Partition function of an Ising antiferromagnet on a prism over a 9-gon

Spins σ = ±1 on sites a to r have H = −ΣJσσ′ over 27 bonds.
J = −1: ab, ai, aj, bc, bk, cd, cl, de, dm, ef, en, fg, fo, gh, gp, hi, hq, ir, jk, jr, kl, lm, mn, no, op, pq, qr
Bound ln Z at kT = 2.

Bounds are rounded outwards (lower ones down, upper ones up), and the gaps between them come from the printed numbers.

As a trial state, keep only the tree ai, aj, bc, bk, cl, dm, ef, en, fo, gh, gp, hq, ir, jk, mn, op, qr. Correlations multiply along it, with t = tanh(1/2) = 0.4621, so the other bonds' J⟨σσ⟩ are: ab via jk, t³; cd via bkjairqhgpofenm, −t¹⁶; de via mn, t³; fg via op, t³; hi via qr, t³; jr via ai, t³; kl via bc, t³; lm via cbkjairqhgpofen, −t¹⁶; no via ef, t³; pq via gh, t³. Gibbs–Bogoliubov adds (8t³ − 2t¹⁶)/T to 18 ln 2 + 17 ln cosh(1/2), so ln Z ≥ 14.913. Retuning the tree's correlations gives 15.256, with hq moving most, to −0.76.

If a random tree contains each bond with probability ρ, then H is the mean of tree models with couplings J/ρ, and convexity bounds ln Z from above. With the two trees
ab, ai, bc, cl, de, dm, ef, gp, hi, ir, jk, kl, lm, mn, no, op, qr
ai, aj, bc, bk, cd, ef, en, fg, fo, gh, hi, hq, jk, jr, lm, mn, pq
equally likely, ln Z ≤ 18 ln 2 + 10 ln cosh(1) + 7 ln cosh(1/2) ≤ 17.656. Over all 632,025 spanning trees, ρ is the effective resistance: 153/265 on aj, bk, cl, dm, en, fo, gp, hq, ir; about 0.66 on ab, ai, bc, cd, de, ef, fg, gh, hi, jk, jr, kl, lm, mn, no, op, pq, qr. The unrounded values give 17.364.

Any n sites can hold Σρ ≤ n − 1, and within that limit the best ρ evens out |J|/ρ. The densest part is the whole graph, with Σ|J| = 27 for 17 tree bonds. So ln Z ≤ 18 ln 2 + 17 ln cosh(27/34) ≤ 17.354, whatever the signs.

Splitting Z by the relative signs of some spins merges them into one, which feels the sum of their fields. Each line bounds one branch's ln Z with its own best ρ, after any constant ΣJσσ′/T among the merged spins.
a = k: field −2b − i − 2j − l; 17 ln 2 + 2 ln cosh(1) + 14 ln cosh(23/28) ≤ 16.923
a = −k: field −i + l; 17 ln 2 + 14 ln cosh(3/4) + 2 ln cosh(1/2) ≤ 15.640
a = k = c: field −3b − d − i − 2j − 2l; 16 ln 2 + ln cosh(3/2) + 2 ln cosh(1) + 12 ln cosh(5/6) ≤ 16.572
a = k = −c: field −b + d − i − 2j; 16 ln 2 + ln cosh(1) + 12 ln cosh(19/24) + 2 ln cosh(1/2) ≤ 15.188
a = −k = c: field −b − d − i; 16 ln 2 + 12 ln cosh(3/4) + 3 ln cosh(1/2) ≤ 14.550
a = −k = −c: field b + d − i + 2l; 16 ln 2 + ln cosh(1) + 12 ln cosh(19/24) + 2 ln cosh(1/2) ≤ 15.188
a = k = c = m: field −3b − 2d − i − 2j − 3l − n; 15 ln 2 + 2 ln cosh(3/2) + 2 ln cosh(1) + 10 ln cosh(17/20) ≤ 16.2221
a = k = c = −m: field −3b − i − 2j − l + n; 15 ln 2 + ln cosh(3/2) + ln cosh(1) + 10 ln cosh(4/5) + 2 ln cosh(1/2) ≤ 14.8342
a = k = −c = m: field −b − i − 2j − l − n; 15 ln 2 + ln cosh(1) + 10 ln cosh(4/5) + 3 ln cosh(1/2) ≤ 14.0989
a = k = −c = −m: field −b + 2d − i − 2j + l + n; 15 ln 2 + 2 ln cosh(1) + 10 ln cosh(17/20) + 2 ln cosh(1/2) ≤ 14.7514
a = −k = c = m: field −b − 2d − i − l − n; 15 ln 2 + ln cosh(1) + 10 ln cosh(4/5) + 3 ln cosh(1/2) ≤ 14.0989
a = −k = c = −m: field −b − i + l + n; 15 ln 2 + 10 ln cosh(3/4) + 4 ln cosh(1/2) ≤ 13.4604
a = −k = −c = m: field b − i + l − n; 15 ln 2 + 10 ln cosh(3/4) + 4 ln cosh(1/2) ≤ 13.4604
a = −k = −c = −m: field b + 2d − i + 3l + n; 15 ln 2 + ln cosh(3/2) + ln cosh(1) + 10 ln cosh(4/5) + 2 ln cosh(1/2) ≤ 14.8342
The table sums Z over these branches and those of further splits, giving each its own retuned tree for the lower bound. The spins are picked greedily for the upper bound, in an untimed search. Gaps are relative to ln Z − 18 ln 2, which by enumeration is 3.700.
spins merged | ln Z ≥ | ln Z ≤ | gap | time
ak | 15.375 | 17.168 | 48% | 0.2 s
akc | 15.539 | 17.063 | 41% | 0.4 s
akcm | 15.606 | 16.962 | 37% | 0.6 s
akcme | 15.747 | 16.863 | 30% | 1 s
akcmeo | 15.880 | 16.767 | 24% | 2 s
akcmeog | 16.011 | 16.678 | 18% | 3 s
akcmeogh | 16.105 | 16.451 | 9.4% | 4 s

Of nine rings of 4 bonds, none is frustrated. Enumeration gives the levels −23 (×18), −21 (×36), −19 (×36), −17 (×288), … and ln Z = 16.177. Bethe's choice ρ = 1 gives 15.720, which the bounds already show to be too low. At other temperatures, without branching, ln Z is bounded as follows.
T | tree ≥ | exact | reweighted ≤
8 | 12.61 | 12.69 | 12.81
4 | 13.03 | 13.35 | 13.79
1 | 25.06 | 26.21 | 28.39
1/2 | 47.44 | 48.93 | 54.73